Zero-point energy of HSO with the exact kinetic energy

In HSO, let ρ₁ and ρ₂ be the vectors from the central S to H and O, in units of 1.375 and 1.505 Å, and θ the angle between them. Put uᵢ = 1/|ρᵢ|, zᵢ = 1 − uᵢ and d = cos θ + 0.249. With the commonest isotopes and the centre of mass removed, in cm⁻¹,

H = −8.847∇₁² − 0.4653∇₂² − (0.5281∇₁ + 0.4825∇₂)² + V₁ + V₂ + (8.847u₁² + 0.4653u₂²)(3340d² + 250d³) + W,
V₁ = 158000z₁² − 69000z₁³ + 100000z₁⁶,
V₂ = 400000z₂² − 537000z₂³ + 20000000z₂⁶,
W = 36000z₁z₂ + 8400z₁u₁d − 34000z₂u₁d.

The potential was fitted to B3LYP/def2-TZVPP gradients near equilibrium, except for the sixth powers, which were added to keep each Vᵢ above most of its quadratic term. The rounded numbers define H. Bound the lowest of its levels E₀ ≤ E₁ ≤ … with zero angular momentum. All claims are about this model, not about experiment.

Bounds, including any figure marked "at least", are rounded outwards (lower ones down, upper ones up), and the coefficients of inequalities in the safe direction. Gaps and percentages come from the printed bounds.

Three steps lead to a solvable operator below H. The term with the sum of gradients is the central S atom's kinetic energy, which is nonnegative and is dropped. By Sturm's theorem V₁ ≥ 129000z₁² and V₂ ≥ 324000z₂². And completing squares, 36000z₁z₂ ≥ −6850z₁² − 47300z₂², 8400z₁u₁d ≥ −4750z₁² − 420·8.847u₁²d² and −34000z₂u₁d ≥ −77800z₂² − 420·8.847u₁²d²; the bend on the other bond is lowered by the same 840d², to match.

At zero angular momentum ψ depends only on the lengths ρᵢ and on c = cos θ, and on ρ₁ρ₂ψ each −∇ᵢ² acts as −∂²/∂ρᵢ² + uᵢ²L², with L² = −∂_c(1 − c²)∂_c. What is left therefore separates, since both bonds see the same angular operator L² + 2500d² + 250d³. Its lowest levels λ are at least 47.6 and 143.11, as found in Legendre polynomials with the potential among high degrees replaced by its minimum.

Each bond is then a Kratzer problem k(−∂²/∂ρ² + λu²) + Dz², with levels D(1 − g/n²) for g = D/k and n = v + ½ + √(g + λ + ¼), v = 0, 1, …. For S–H, k = 8.847 and D = 129000 − 6850 − 4750 = 117400, so g ≈ 13270.0 and the lowest has n − √g ≈ 0.707503 and an energy of at least 1428.9. For S–O, k = 0.4653 and D = 324000 − 47300 − 77800 = 198900, so g ≈ 427466 and the lowest has n − √g ≈ 0.536592 and an energy of at least 326.07. Adding the two bonds' energies at the same λ, for quanta (v₁, v₂, angular), gives E₀ ≥ 1754.97 from (0, 0, 0), E₁ ≥ 2360.53 from (0, 1, 0), E₂ ≥ 2621.52 from (0, 0, 1) and E₃ ≥ 2963.31 from (0, 2, 0) (300 ms).

That bound on E₀ is 477 under the best upper bound below, or 21% of E₀. In the best trial state below (uncertified), the central atom's kinetic energy accounts for 116 of it, the lowered stretching curves for 156 and the cross terms for 183; the other 22 is gained by relaxing the state.

Temple's inequality needs a bound on E₁ above E₀ ≈ 2231.9, and 2360.53 leaves a margin of only 130. Call the separable operator H₀. The levels of H₀ + t(H − H₀) rise with t, so a lower bound at one t holds at all larger t, and for H. If at some t a level's Ritz value is under the known bound on the next, Lehmann's method bounds that level and all lower ones from below. Starting from the separable state (0, 0, 1), with 520 functions (29 s):

t | known | Ritz value of the level beneath, at this t | new bounds
0.24 | E₂ ≥ 2621.52 | 2586.2 | E₁ ≥ 2586.1

Now take ρ₁^132.8 exp(−132ρ₁) ρ₂^758.1 exp(−757ρ₂) (1 − cos θ)^34(1 + cos θ)^20 times a polynomial in ρ₁, ρ₂ and cos θ. All integrals are rational multiples of its norm (4.4 s). The Ritz energy ε is an upper bound, and with E₁ ≥ 2586.1 and the variance σ², Temple's lower bound is ε − σ²/(2586.1 − ε), provided that the denominator is positive.

degree | functions | ε | σ² | Temple's bound | gap/E₀
0 | 1 | 2244 | 27990 | 2162 | 3.7%
2 | 10 | 2233 | 4252 | 2220 | 0.58%
4 | 35 | 2231.98 | 219.4 | 2231.35 | 0.028%
6 | 84 | 2231.932 | 22.21 | 2231.869 | 0.0028%
8 | 165 | 2231.9288 | 3.119 | 2231.9199 | 0.00040%
10 | 286 | 2231.9285 | 0.5466 | 2231.9269 | 7.2×10⁻⁵%

So 2231.9269 ≤ E₀ ≤ 2231.9285 for HSO. The harmonic frequencies of this H are 2404.5, 1091.2 and 1019.7, and half their sum, 2257.7, is too high by at least 25. The best state has ⟨z₁⟩ = 0.0130, ⟨z₂⟩ = 0.00202 and ⟨d⟩ = −0.0035, uncertified.

Gaps and ratios use the printed bounds unless stated. Intermediate decimals and uncertified values are each rounded from full precision. The final lower bound is the row of degree 10.